Local-energy lower bounds in the triplet M = 0⁻ sector of charges −1, −1, +2 with masses 1, 1, ∞ in a plane

Particles 1, 2 and 3 have charges −1, −1, +2 and masses 1, 1, ∞, and move in a continuous plane, with 1/r potentials. The first two are identical, with spin ½. With ħ = 1,
H = p₁²/2 + p₂²/2 − 2/r₁ − 2/r₂ + 1/r₁₂,
where r₁ and r₂ are measured from particle 3.
The triplet M = 0⁻ sector has angular momentum 0, odd parity under reflection and antisymmetry in the positions of 1 and 2. It has no s orbitals, so its continuum starts at E∞ = −8/9, the 2p energy of the pair (1, 3). Bound the bottom E₁ of its spectrum from below without knowing any higher level, with gaps relative to the binding energy B = E∞ − E₁.

Bounds and the final range are rounded outwards (lower ends down, upper ends up). Gaps come from the printed numbers.

Barta's inequality. Every function of the sector is A times a function of r₁, r₂, r₁₂, with A = x₁y₂ − y₁x₂. Take φ = N exp(−S) with N = A, which needn't be normalizable. Writing ψ = φf gives ⟨H⟩ = ∫ |φ|² Σᵢ|∇ᵢf|²/(2mᵢ) + ⟨Hφ/φ⟩, so E₁ is at least the infimum of the local energy Hφ/φ = V + Σᵢ(ΔᵢS − |∇ᵢS|² + 2∇ᵢS·∇ᵢN/N)/(2mᵢ), as the kinetic energy annihilates N. The poles of the potential V cancel if S's slope in each distance is exactly that pair's reduced mass times its attraction, divided by ½ (in a plane) plus the order of N's zero where that pair meets, here 1 × 2/1.5 and −0.5 × 1/1.5. That gives S₀ = (4/3)r₁ + (4/3)r₂ − (1/3)r₁₂ and, with θᵢ the angle at particle i,
Hφ/φ = −17/9 + (4/9) cos θ₁ + (4/9) cos θ₂.
This is least on a straight line, since a stationary triangle would need all three cosines' coefficients to share a strict sign. With particle 1, 2 or 3 in the middle it is −17/9, −17/9 or −1, so E₁ ≥ −17/9. Dropping the repulsion gives −16/9, which is better. From above, 154 Hylleraas terms give E₁ ≤ −1.273641, which sets the scale B ≈ 0.3848.

Cubic corrections. Take S = S₀ + P/(ℓ² + r₁² + r₂²) with ℓ = 2, where the cubic P leaves those slopes unchanged wherever two particles meet. Hφ/φ is concave in P, so the best P solves a convex problem. Its terms were dropped one at a time, always the one least missed on a sample of triangles. The table admits them in the reverse order, and gives the best bound so far:
term added | E₁ ≥ | gap/B
(r₁ + r₂)(r₁r₂ − r₁₂²) | −17/9 | 1.6
(r₁³ + r₂³) | −17/9 | 1.6
(r₁² + r₂²) | −1.608 | 0.87
[r₁r₂(r₁ + r₂ − r₁₂) + r₁₂(r₁² + r₂²)/2] | −1.58 | 0.80
r₁₂³ | −1.42 | 0.38
r₁₂² | −1.411 | 0.36
With all the terms, ℓ = 0.8 gives −1.441, ℓ = 6 gives −1.439 and ℓ = 10 gives −1.495.

Certificates. Clearing denominators turns Hφ/φ − E into a polynomial of degree 11, and its Bernstein coefficients are checked to be nonnegative on boxes of size and shape that cover all triangles, however large. With P's coefficients rounded, which can cost a little,
P = 1.1(r₁² + r₂²) − 0.32(r₁³ + r₂³) − 0.15(r₁ + r₂)(r₁r₂ − r₁₂²) proves E₁ ≥ −1.613;
P = 0.6(r₁² + r₂²) − 0.41(r₁³ + r₂³) − 0.14r₁₂³ − 0.27(r₁ + r₂)(r₁r₂ − r₁₂²) + 0.3[r₁r₂(r₁ + r₂ − r₁₂) + r₁₂(r₁² + r₂²)/2] proves E₁ ≥ −1.427;
P = 0.465(r₁² + r₂²) + 0.124r₁₂² − 0.404(r₁³ + r₂³) − 0.12r₁₂³ − 0.221(r₁ + r₂)(r₁r₂ − r₁₂²) + 0.237[r₁r₂(r₁ + r₂ − r₁₂) + r₁₂(r₁² + r₂²)/2] proves E₁ ≥ −1.411. On a few triangles, the local energy of S₀ compares as follows with that for the last P, whose three parts use the unrounded slopes:
r₁, r₂, r₁₂ | Hφ/φ for S₀ | S's three slopes | V | terms linear in S | quadratic term | Hφ/φ
0.7, 1.4, 0.7 | −1.89 | 1.34, 1.19, −0.224 | −2.86 | 3.16 | −1.70 | −1.40
0.7, 1.4, 1.4 | −1.39 | 1.36, 1.22, −0.178 | −3.57 | 3.72 | −1.44 | −1.29
0.7, 1.4, 2.1 | −1.00 | 1.40, 1.28, −0.188 | −3.81 | 4.00 | −1.32 | −1.13
0.7, 3.5, 2.8 | −1.89 | 1.36, 0.939, −0.0944 | −3.071 | 3.203 | −1.417 | −1.285
1.4, 7, 7 | −1.41 | 1.39, 0.895, −0.0822 | −1.57 | 1.64 | −1.29 | −1.22
2.1, 2.8, 3.5 | −1.27 | 1.22, 1.06, −0.0812 | −1.38 | 1.23 | −1.18 | −1.33

What holds the cubic bound down at ℓ = 2. The dual optimum (uncertified) is a distribution over the triangles where Hφ/φ is least, here with r₁ ≤ r₂. Each row merges nearby triangles and shows the heaviest:
weight | r₁, r₂, r₁₂
63% | 1.66, 1.66, 2.68
18% | infinitely large, as 1.00 : 1.00 : ≈ 0 (flat)
14% | 0.31, 1.41, 1.10 (flat)
4% | 0.43, 1.45, 1.02 (flat)
1% | infinitely large, as ≈ 0 : 1.00 : 1.00 (flat)
< 1% | all others

Higher degrees. Take S = S₀ + P/(ℓ² + r₁² + r₂²)ⁿ, with P of degree 2n + 1 and ℓ from a coarse scan:
n | coefficients | ℓ | E₁ ≥ | gap/B | seconds
1 | 6 | 2 | −1.411 | 0.36 | 0.4
2 | 23 | 2 | −1.2958 | 0.058 | 1
3 | 55 | 2 | −1.27736 | 0.0097 | 7
4 | 106 | 2 | −1.274312 | 0.0017 | 40
So −1.274312 ≤ E₁ ≤ −1.273641. The binding energy lies between 0.384752 and 0.385424.